Extinction rate of a population with splitting, pair reproduction and death by isolation

Each site of an infinite chain is empty (0) or holds a particle (1). Strings of adjacent sites change as follows:
1 → 0 at rate 1
010 → 101 at rate 1
110 → 111 and 011 → 111 at rate 0.25 each
010 → 000 at rate 0.75
Bound the gap α above the empty state: the supremum of the rates at which the mean particle number decays exponentially from every finite start.

Bounds are rounded outwards (lower ones down, upper ones up). Percentages come from the printed bounds.

Let [w] count the occurrences of a pattern w, with * for any site, and let a prime denote the expected rate of change. Empty sites can be eliminated, as in [10] = [1] − [11]. Then
[1]′ = −0.75[1] − 0.25[111]

Lower bounds. These equations need not close. It is enough to find a combination F, at least a multiple of the particle number, with F′ ≤ −γF in every finite configuration; then α ≥ γ.
- F = [1] has F′ = −0.75[1] − 0.25[111]. On the configurations 1, 11, 101, 111, 1001, 1011, 1101, 1111, −F′/F is 0.75, 0.75, 0.75, 0.83, 0.75, 0.75, 0.75, 0.88. In general −F′ − 0.75F = 0.25[111] ≥ 0, so α ≥ 0.75.

Upper bounds. Ending the process once its particles span more than 3 sites only speeds the decay. The shapes 1, 11, 101, 111 then have the generator G = [[−2.75,0,1,0], [2,−2.5,0,0.5], [3.5,0,−5.5,0], [0,2,1,−3.5]]. The vector f = (0, 5, 0, 6) has −Gf = (0, 9.5, 0, 11) ≤ 1.90f, so α ≤ 1.90. Widths 2, 4, 6, 9, 12 with f optimized give 2.50, 1.09, 0.839, 0.7797, 0.7724 (the last in 4 s).

An F with F′ ≥ −γF likewise gives α ≤ γ. Linear programs over the patterns up to each length, verified in integers, give:
length | α ≥ | α ≤ | seconds
1 | 0.750 | 1.00 | 0.2
2 | 0.750 | 0.912 | 0.2
3 | 0.7626 | 0.810 | 0.2
4 | 0.7675 | 0.789 | 0.2
5 | 0.7706 | 0.7781 | 0.3
6 | 0.77120 | 0.7740 | 0.7
8 | 0.77132 | 0.77181 | 13

So 0.77132 ≤ α ≤ 0.77181, a width of 0.063% of the upper bound. Counts of single sites reach 97% of the upper bound.